A spin-5 Bose gas with collision energies 7, 0, 1, 0, 5, 2: bounds for all particle numbers

N bosons of spin f = 5 share one spatial mode, so each has 11 states. With n_F the number of pairs of total spin F = 0, 2, 4, 6, 8, 10,
H = 7 n₀ + n₄ + 5 n₈ + 2 n₁₀.
Bound the ground-state energy E_N for every N, and the energy per pair e = lim 2E_N/N².

Bounds are rounded outwards (lower ones down, upper ones up), and the certificate's constant and x_F terms down. Gaps and percentages come from the printed numbers, and pair fractions are rounded to sum to 1.

The energy per pair is linear in the fractions x_F of pairs with each F, and any condensate bounds it from above. In one Zeeman state the x_F are squared Clebsch–Gordan coefficients, and the energies are about 2 for |5⟩, 3.421 for |4⟩, 2.099 for |3⟩, 2.008 for |2⟩, 1.768 for |1⟩ and 2.351 for |0⟩. The lowest has x = (0, 25/143, 20/143, 28/187, 504/2717, 1470/4199). Among all superpositions of two Zeeman states, the following have the two lowest interior minima. The state √p |5⟩ + √(1 − p) |−3⟩ has 2 p² + (678/323) (1 − p)² + (6404/4199) p(1 − p), which is at most 1.406 at p = 0.519. The state √p |5⟩ + √(1 − p) |−2⟩ has at most 2 p² + 2.0081 (1 − p)² + 2.0169 p(1 − p), which is at most 1.507 at p = 0.502. Varying all 11 amplitudes gives e ≤ 1.316, with x ≈ (0, 0.0451, 0.2359, 0.3067, 0.0848, 0.3275).

For k = 1, …, 10, the rank-k multipole's square, N + 2 Σ R_k(F) n_F with the 6j symbol R_k(F) = 11{5 5 F; 5 5 k}, isn't negative. So G_k = Σ R_k(F) x_F ≥ −1/(N − 1), which tends to 0. Minimizing over the x_F under such conditions bounds e from below. Start from e ≥ 0 at x₂ = 1, and each time impose the violated one that gains most. Bounds come from the unrounded minima.
1. G₁ = (−30 x₀ − 27 x₂ − 20 x₄ − 9 x₆ + 6 x₈ + 25 x₁₀)/30 is −0.9 there. Imposing G₁ ≥ 0 gives e ≥ 0.529, at x₆ = 25/34 and x₁₀ = 9/34. In its place, G₆ (which was −0.38) would give 0.383, G₃ (which was −0.45) would give no gain and G₈ (which was −0.45) would give no gain.
2. G₆ = (13260 x₀ − 5066 x₂ + 2040 x₄ − 1271 x₆ + 4614 x₈ + 225 x₁₀)/13260 is −0.0660 there. Imposing G₆ ≥ 0 gives e ≥ 0.909, at x₄ ≈ 0.231, x₆ ≈ 0.430 and x₁₀ ≈ 0.339. In its place, G₅ (which was −0.26) would give 0.900 and G₂ (which was −0.13) would give 0.614.
3. G₅ = (−156 x₀ + 22 x₂ + 40 x₄ − 59 x₆ + 66 x₈ + 9 x₁₀)/156 is −0.084 there. Imposing G₅ ≥ 0 gives e ≥ 1.054, at x₂ ≈ 0.062, x₄ ≈ 0.279, x₆ ≈ 0.271 and x₁₀ ≈ 0.388.
4. G₄ = (234 x₀ + 36 x₂ − 107 x₄ + 36 x₆ + 36 x₈ + 36 x₁₀)/234 is −0.017 there. Imposing G₄ ≥ 0 gives e ≥ 1.115, at x₀ ≈ 0.008, x₂ ≈ 0.082, x₄ ≈ 0.263, x₆ ≈ 0.249 and x₁₀ ≈ 0.398.
All 10 now hold. As Σ x_F = 1,
7 x₀ + x₄ + 5 x₈ + 2 x₁₀ ≥ 1.1156 + 0.07067 G₁ + 5.337 G₆ + 3.023 G₅ + 3.641 G₄ + 0.174 x₈,
so for every N, 1.1156 N(N − 1) − 12.07167 N ≤ 2E_N ≤ 1.316 N(N − 1). This certificate is rounded.

Unrounded, the best condensate has, for k ≤ 8, G₁ ≈ 8.9×10⁻⁵, G₂ ≈ 0.10, G₃ ≈ 0.24, G₄ ≈ 0.0097, G₅ ≈ 0.0056, G₆ ≈ 0.025, G₇ ≈ 0.054, G₈ ≈ 0.13. With its energy rounded up to 1.316, the excess of 0.2004 over 1.1156 comes from the certificate's terms (multiplier times value in the unrounded state), led by 5.337·0.0247 for G₆ (66%), 3.641·0.00971 for G₄ (18%), 3.023·0.00564 for G₅ (9%) and 0.174·0.0848 for x₈ (7%).

Any q of the bosons have at least the q-particle ground energy, so that energy per pair also bounds e. It can be taken for the plain H, or after subtracting the best multiples of the G_k.
q | levels | e ≥, plain | e ≥, with G_k | gap | time
2 | 6 | 0.000 | 1.115 | 24% | 1 ms
3 | 18 | 0.157 | 1.115 | 24% | 0.1 s
4 | 55 | 0.643 | 1.116 | 24% | 0.4 s
6 | 338 | 0.781 | 1.118 | 23% | 1 s
Gaps are shares of 13/6 − 1.316, the gain over the mean pair energy. So 1.118 ≤ e ≤ 1.316, with the lower bound from the row q = 6, whose own certificate isn't printed. With the energy capped at that upper bound, the linear program proves that the optimal condensate has x₀ ≤ 0.035 and a spin per boson, √(30 G₁), of at most 2.82.

At finite N, the bounds on E_N are:
N | ≥ (same certificate) | ≥ (linear program at this N) | ≤ (diagonalization) | ≤ (condensate)
5 | −19.1 | 2.4 | 7.7 | 13.2
6 | −19.5 | 5.6 | 11.8 | 19.8
8 | −17.1 | 14.6 | 28.2 | 36.9
9 | −14.2 | 20.9 | 37.1 | 47.4
12 | 1.1 | 46.8 | 72.6 | 86.9